Chiral XY chain with a biquadratic coupling in the potential 1.5(1 − cos x) + 0.4(1 − cos 2x)

An infinite classical chain has planar spins at angles xᵢ, and H = Σ [W(xᵢ₊₁ − xᵢ) + V(xᵢ)], with W(d) = 1 − cos(d − a) + 0.5(1 − cos 2d) and V(x) = 1.5(1 − cos x) + 0.4(1 − cos 2x). Bound the least energy per site, E₀, over all configurations and mean twists, for a = 35°, 60°, 90°, 105°, 150° and 175°.

Bounds are rounded outwards (lower ones down, upper ones up) after allowing for numerical error, so even a round value can move by one in the last place. Gaps come from the printed bounds.

Give the link from x to y the energy W(y − x) + (V(x) + V(y))/2 + u(y) − u(x). For any bounded u the last two terms telescope, so the cheapest link bounds E₀ from below. The symmetry (x, y) → (−y, −x) allows an odd u, so take u = Σ bₘ sin mx, with m = 1 to n. A linear program chooses the bₘ, and interval arithmetic on a refined grid, with a bound on the curvature between its points, proves each minimum. By periodicity only |y − x − a| ≤ π matters.

For a = 35°, the trial state, from a search of periodic ones, has every x = 0°. It gives E₀ ≤ 0.18085, while states with mean steps of 60° and 72° lie 559% and 671% higher (such comparisons use unrounded energies, and omit rivals with periods over 7 sites, which can lie closer or slightly lower). With u = 0 a cheapest link runs from about −5° to 5°, and changes sin x by 0.17, which a chain cannot do on average. Percentages are relative to the upper bound.

n | bₘ | lower bound | gap
0 | – | 0.1352 | 25%
1 | 0.59 | 0.18081 | 0.022%

For a = 60°, the trial state has every x = 0°. It gives E₀ ≤ 0.50001, while states with mean steps of 51.4° and 60° lie 129% and 151% higher. With u = 0 a cheapest link runs from about −8° to 8°, and changes sin x by 0.28.

n | bₘ | lower bound | gap
0 | – | 0.386 | 23%
1 | 0.88 | 0.49997 | 0.0080%

For a = 90°, the trial state has every x = 0°. It gives E₀ ≤ 1.00001, while states with mean steps of 51.4° and 60° lie 34% and 40% higher. With u = 0 a cheapest link runs from about −10° to 10°, and changes sin x by 0.35.

n | bₘ | lower bound | gap
0 | – | 0.821 | 18%
1 | 1.0 | 0.99999 | 0.0020%

For a = 105°, the trial state has every x = 0°. It gives E₀ ≤ 1.25882, while states with mean steps of 51.4° and 60° lie 16% and 19% higher. With u = 0 a cheapest link runs from about −11° to 11°, and changes sin x by 0.38.

n | bₘ | lower bound | gap
0 | – | 1.075 | 15%
1 | 0.8868 | 1.25753 | 0.10%

For a = 150°, the trial state takes x = 0°, 180° and repeats 360° further on, a mean step of 180°. It gives E₀ ≤ 1.63398, while states with mean steps of 154.3° and 144° lie 0.69% and 1.0% higher. With u = 0 a cheapest link runs from about 0° to 170°, and changes sin x by 0.17.

n | bₘ | lower bound | gap
0 | – | 1.5911 | 2.6%
1 | 0.06 | 1.5957 | 2.3%
2 | 0.011, −0.227 | 1.63334 | 0.039%

For a = 175°, the trial state takes x = 180°, 360° and repeats 360° further on, a mean step of 180°. It gives E₀ ≤ 1.50381, while states with mean steps of 154.3° and 144° lie 4.6% and 6.5% higher. With u = 0 a cheapest link runs from about 0° to 178°. That link already gives E₀ ≥ 1.50255, a gap of 0.084%, so no other u was tried.

The lower bounds took 1 s.